The ⁵G terms of g¹⁴ with Coulomb repulsion in a trap: a test of Hund's second rule by pair counting

14 electrons occupy the 18 states of one l = 4 shell, without spin–orbit coupling. With n_λ the number of pairs of orbital angular momentum λ,
H = 100 n₀ + 37 n₁ + 25 n₂ − 2 n₃ − 5 n₄ − 21 n₅ − 14 n₆ − 21 n₇ + 26 n₈,
scaled and rounded from Coulomb repulsion between nodeless oscillator orbitals, less its monopole part. Bound E, the lowest of the two ⁵G terms, and compare it with the term that Hund's rules pick.

Bounds are rounded outwards (lower ones down, upper ones up), the certificate's collected terms down, and the distance to Hund's term up. Gaps and percentages come from the printed numbers.

Hund's term ⁵N occurs once and contains the determinant with m = 4, …, −4 up and m = 4, 3, 2, 1, 0 down. That has n₀ = 5/9, n₁ = 5, n₂ = 25/9, n₃ ≈ 12.17, n₄ = 5, n₅ ≈ 20.02, n₆ = 65/9, n₇ ≈ 28.81 and n₈ = 85/9, so, from the unrounded numbers, E(⁵N) ≈ −620.29.

Minimizing ⟨H⟩ over mean n_λ ≥ 0, under conditions that every state obeys, bounds E from below. Of the 91 pairs, spin 2 makes Y = n₁ + n₃ + n₅ + n₇ = S(S + 1)/2 + 3·14·12/8 = 66 triplets. L = 4 fixes X = 2 n₁ + 6 n₂ + 12 n₃ + 20 n₄ + 30 n₅ + 42 n₆ + 56 n₇ + 72 n₈ at 20 + 14·12·20 = 3380. So E ≥ −1736.0, at n₅ = 683/13, n₆ = 25 and n₇ = 175/13. The squares of the charge and spin multipoles of rank k ≤ 8 can't be negative: G_k = 14 + 2 Σ R_k n_λ ≥ 0 and G′_k = 42 + 2 (Σ_(λ odd) − 3 Σ_(λ even)) R_k n_λ ≥ 0, with the 6j symbol R_k = 9(−1)^λ{4 4 λ; 4 4 k}. The four holes form pairs too. In a channel of w = 2λ + 1 (singlet) or 3(2λ + 1) (triplet) states, reordering the operators counts h_λ = n_λ + w(1 − 2·14/18) ≥ 0 of them, so n₀ ≥ 5/9, n₁ ≥ 5, n₂ ≥ 25/9, n₃ ≥ 35/3, n₄ ≥ 5, n₅ ≥ 55/3, n₆ ≥ 65/9, n₇ ≥ 25 and n₈ ≥ 85/9. With v particles unpaired (the seniority), the quasi-spin Casimir gives n₀ = (14 − v)(6 − v)/36. Only v = 4 occurs here, so n₀ = 5/9.

Each step imposes the violated condition that raises the bound most. Only the closest runners-up are named, and bounds come from the unrounded minima.
1. G₂ = 14 + (1540 n₀ + 1309 n₁ + 883 n₂ + 334 n₃ − 230 n₄ − 665 n₅ − 791 n₆ − 392 n₇ + 784 n₈)/770 is −63.9 there. Imposing G₂ ≥ 0 gives E ≥ −958.3, at n₂ = 527/63, n₃ ≈ 15.88, n₄ ≈ 16.63 and n₇ ≈ 50.12. In its place, n₈ ≥ 85/9 would give −1358.3, n₁ ≥ 5 would give −1446.0 and G′₆ (which was −35) would give −1479.9.
2. G₄ = 14 + (2002 n₀ + 1001 n₁ − 299 n₂ − 949 n₃ − 467 n₄ + 581 n₅ + 721 n₆ − 784 n₇ + 196 n₈)/1001 is −50.6 there. Imposing G₄ ≥ 0 gives E ≥ −697.5, at n₁ = 1, n₂ ≈ 19.50, n₅ ≈ 29.81, n₇ ≈ 35.19 and n₈ ≈ 5.50. In its place, n₅ ≥ 55/3 would give −814.6, n₈ ≥ 85/9 would give −818.6 and G′₇ (which was −27) would give −858.9.
3. Imposing n₀ ≥ 5/9 gives E ≥ −673.7, at n₀ = 5/9, n₁ = 44/63, n₂ ≈ 19.30, n₅ ≈ 29.40, n₇ ≈ 35.90 and n₈ ≈ 5.14. In its place, G₆ (which was −35) would give −679.6.
4. G′₂ = 42 − (4620 n₀ − 1309 n₁ + 2649 n₂ − 334 n₃ − 690 n₄ + 665 n₅ − 2373 n₆ + 392 n₇ + 2352 n₈)/770 is −85.9 there. Imposing G′₂ ≥ 0 gives E ≥ −655.8, at n₀ = 5/9, n₂ ≈ 3.10, n₃ ≈ 22.19, n₅ ≈ 23.48, n₆ ≈ 9.48, n₇ ≈ 20.33 and n₈ ≈ 11.86. In its place, G₆ (which was −33) would give −656.3.
5. Imposing n₄ ≥ 5 gives E ≥ −650.6, at n₀ = 5/9, n₁ ≈ 0.579, n₃ ≈ 21.50, n₄ = 5, n₅ ≈ 25.25, n₆ ≈ 6.07, n₇ ≈ 18.67 and n₈ ≈ 13.37. In its place, n₁ ≥ 5 would give −655.0.
6. Imposing n₆ ≥ 65/9 gives E ≥ −648.5, at n₀ = 5/9, n₁ = 121/14, n₂ ≈ 10.99, n₄ = 5, n₅ ≈ 15.65, n₆ = 65/9, n₇ ≈ 41.71 and n₈ = 27/22. In its place, n₁ ≥ 5 would give −649.9.
7. Imposing n₈ ≥ 85/9 gives E ≥ −648.5, at n₀ = 5/9, n₁ = 313/90, n₂ = 25/9, n₃ ≈ 15.34, n₄ = 5, n₅ ≈ 21.28, n₆ = 65/9, n₇ ≈ 25.90 and n₈ = 85/9. In its place, G₃ (which was −33) would give −648.5.
8. Imposing n₁ ≥ 5 gives E ≥ −642.2, at n₀ = 5/9, n₁ = 5, n₂ = 5/84, n₃ ≈ 15.32, n₄ ≈ 7.72, n₅ ≈ 19.62, n₆ = 65/9, n₇ ≈ 26.06 and n₈ = 85/9. In its place, G₇ (which was −2.0) would give −643.5.
9. Imposing n₂ ≥ 25/9 gives E ≥ −615.4, at n₀ = 5/9, n₁ = 5, n₂ = 25/9, n₃ ≈ 12.43, n₄ = 5, n₅ = 622/27, n₆ = 65/9, n₇ ≈ 25.53 and n₈ = 85/9. In its place, G′₆ (which was −2.3) would give −636.3.
Now all 25 hold. For a certificate, subtract the conditions with rounded multipliers, collect terms, and give all 91 pairs the lowest coefficient:
H ≥ H − 12.315 G₂ − 73.333 h₀ − 3.6667 h₆ − 23.515 h₈ − 21.727 h₁ − 9.8485 h₂ + 7.3636 (Y − 66) + 0.16793 (X − 3380)
≥ −800.711 + 2.037 n₀ + 2.036 n₁ + 2.036 n₂ + 2.036 n₃ + 2.037 n₄ + 2.037 n₅ + 2.037 n₆ + 2.037 n₇ + 2.037 n₈
≥ −800.711 + 91·2.036 ≥ −615.5. The unrounded certificate, which isn't printed, proves the stronger −615.4.

The best ⁵G vector in 8 determinants, with n_λ ≈ 0.56, 5.07, 2.78, 13.31, 5.00, 21.39, 7.22, 26.22, 9.44, gives E ≤ −594.2. Its excess of 21.3 over −615.5 comes from the certificate's terms (multiplier times value in the unrounded state), led by 12.315·1.58 for G₂ (91%) and 21.727·0.0745 for h₁ (8%). The other 1% is rounding and smaller terms. The linear program (7 ms) leaves a gap of 81% of 26.1, that vector's distance to ⁵N. For O cubic in the fermion operators, O†O + OO† ≥ 0 has no three-body part. These T1 and T2 conditions (0.1 s) raise the bound to −604.8 (gap 41%).
So 15.4 ≤ E − E(⁵N) ≤ 26.1, with the lower bound from the run with T1 and T2, whose own certificate isn't printed. The ⁵G terms obey Hund's second rule, as is proved from step 9 on.

Lower and upper bounds on the lowest term of each of these types, measured from ⁵N:
term | how many | linear program | + T1, T2 | at most
⁵S | 1 | 11.4 | 20.8 | 85.7
⁵D | 2 | 7.2 | 18.9 | 31.8
⁵F | 1 | 6.2 | 17.3 | 65.9
⁵G | 2 | 4.8 | 15.4 | 26.1
⁵H | 1 | 3.1 | 13.0 | 58.5
⁵I | 2 | 1.1 | 10.2 | 38.5
⁵K | 1 | −1.2 | 7.1 | 20.4
⁵L | 1 | −3.9 | 3.7 | 41.2